The order of the levels of the field of a Gaussian charge

In the continuum in three dimensions, H = −½∇² + V(r) in atomic units, with V(r) = −erf(0.5r)/r. A level's label starts with its number of radial nodes plus ℓ + 1. In what order do the lowest levels come, and how short a proof does each step have?

Bounds are rounded outwards (lower ones down, upper ones up), and each staircase's heights away from the curve that it bounds, sometimes with an extra margin. Gaps between levels come from the printed numbers.

At a fixed energy ε, w = √r times the radial function obeys w″ = Qw in the variable ln r, with Q = (ℓ + ½)² + 2r²(V − ε). By Sturm's theorem its zeros count the sector's levels below ε, and raising Q can only remove zeros. So a staircase above Q can prove that one level is below ε, and a staircase below Q that the next is above. The table lists consecutive levels from a validated integration, with the running number of states, not counting spin. It then gives the gap to the next level, between the middles of their intervals and relative to the lower one's binding energy, a separating ε, and the fewest steps found for the two staircases, with at most 60 each and round radii.

level | E between | states | gap | ε | steps
1s | −0.2371 and −0.2370 | 1 | 52% | −0.15 | 5 + 3
2p | −0.1138 and −0.1137 | 4 | 25% | −0.1 | 11 + 13
2s | −0.08545 and −0.08544 | 5 | 35% | −0.064 | 9 + 4
3d | −0.05533 and −0.05532 | 10 | 6.1% | −0.054 | 39 + 41
3p | −0.05193 and −0.05192 | 13 | 17% | −0.047 | 18 + 29
3s | −0.04298 and −0.04297 | 14 | 27% | −0.035 | 13 + 4
4f | −0.031249 and −0.031248 | 21 | 0.40% | – | none found
4d | −0.031123 and −0.031122 | 26 | 4.7% | – | none found
4p | −0.02968 and −0.02967 | 29 | – | – | –

Three of these pairs of staircases are written out below. On a step of height ±k², let a be k times its length in ln r. Then y = w′/w becomes k(y + k tanh a)/(k + y tanh a) for +k², and k(y − k tan a)/(k + y tan a) for −k². A finite first step starts w at y = k, and the last step adds a zero if it's entered with y < −k. A wall is an infinitely high step, which starts w at zero or ends the count. Each row gives the radius where a step ends, its height (proved in interval arithmetic), a, the new y and the zeros so far. The proof itself uses unrounded a and y.

For 2p < −0.1, Q = 2.25 + 0.2r² − 2r erf(0.5r), and a staircase above Q must give at least one zero:
r | height | a | y | zeros
1.4 | 2.26 | – | 1.503 | 0
2 | 0.75 | 0.3089 | 1.160 | 0
2.6 | −0.32 | 0.1484 | 0.8230 | 0
3.2 | −1.25 | 0.2321 | 0.4758 | 0
3.9 | −1.95 | 0.2762 | 0.07291 | 0
6.2 | −2.46 | 0.7271 | −1.270 | 0
7.5 | −1.49 | 0.2324 | −2.068 | 0
9.1 | 0.62 | 0.1523 | −3.231 | 0
11.5 | 5.71 | 0.5593 | −6.432 | 0
18 | 31.06 | 2.497 | 6.739 | 1
∞ | wall | – | – | 1

For 2s > −0.1, Q = 0.25 + 0.2r² − 2r erf(0.5r), and a staircase below Q must give at most one zero:
r | height | a | y | zeros
0.31 | 0.16 | – | 0.4000 | 0
0.62 | −0.1 | 0.2192 | 0.2571 | 0
0.89 | −0.43 | 0.2371 | 0.09014 | 0
1.15 | −0.83 | 0.2335 | −0.1236 | 0
1.45 | −1.35 | 0.2693 | −0.4578 | 0
1.8 | −1.98 | 0.3043 | −1.002 | 0
2.4 | −2.97 | 0.4958 | −2.821 | 0
7.1 | −4.75 | 2.364 | −0.2968 | 1
8.3 | −3.87 | 0.3072 | −0.9671 | 1
9.7 | −2.58 | 0.2504 | −1.629 | 1
11.5 | −0.34 | 0.09926 | −2.337 | 1
14.5 | 3.69 | 0.4453 | −3.120 | 1
∞ | 13.29 | – | k ≈ 3.646 | 1

For 2s < −0.064, Q = 0.25 + 0.128r² − 2r erf(0.5r), and a staircase above Q must give at least two zeros:
r | height | a | y | zeros
0.84 | 0.26 | – | 0.5099 | 0
1.3 | −0.41 | 0.2796 | 0.2654 | 0
1.8 | −1.2 | 0.3565 | −0.1308 | 0
2.4 | −2.2 | 0.4267 | −0.8387 | 0
5.2 | −3.38 | 1.421 | 6.425 | 1
10.5 | −6.63 | 1.809 | −1.837 | 1
14 | −2.66 | 0.4692 | −6.212 | 1
22.5 | 20.06 | 2.125 | 5.343 | 2
∞ | wall | – | – | 2

For 3d > −0.064, Q = 6.25 + 0.128r² − 2r erf(0.5r), and a staircase below Q must give no zeros:
r | height | a | y | zeros
3.1 | 1.45 | – | 1.204 | 0
4.8 | −0.4 | 0.2765 | 0.6652 | 0
14.5 | −1.57 | 1.385 | −1.570 | 0
∞ | 4.16 | – | k ≈ 2.040 | 0

For 3s < −0.035, Q = 0.25 + 0.07r² − 2r erf(0.5r), and a staircase above Q must give at least three zeros:
r | height | a | y | zeros
0.88 | 0.3 | – | 0.5477 | 0
1.35 | −0.5 | 0.3026 | 0.2633 | 0
1.85 | −1.4 | 0.3728 | −0.1835 | 0
2.35 | −2.5 | 0.3783 | −0.8511 | 0
5.2 | −3.6 | 1.507 | 5.074 | 1
6.7 | −8.2 | 0.7258 | 0.9849 | 1
8.9 | −10 | 0.8979 | −2.145 | 1
19.5 | −12 | 2.717 | −0.4526 | 2
22.5 | −9.3 | 0.4364 | −2.014 | 2
26 | −4.4 | 0.3033 | −3.818 | 2
31 | 5.6 | 0.4162 | −7.914 | 2
45 | 52.1 | 2.690 | 8.826 | 3
∞ | wall | – | – | 3

For 4f > −0.035, Q = 12.25 + 0.07r² − 2r erf(0.5r), and a staircase below Q must give no zeros:
r | height | a | y | zeros
6.7 | 1.99 | – | 1.411 | 0
9.6 | −0.5 | 0.2543 | 0.8079 | 0
24 | −2.04 | 1.309 | −1.453 | 0
∞ | 4.56 | – | k ≈ 2.135 | 0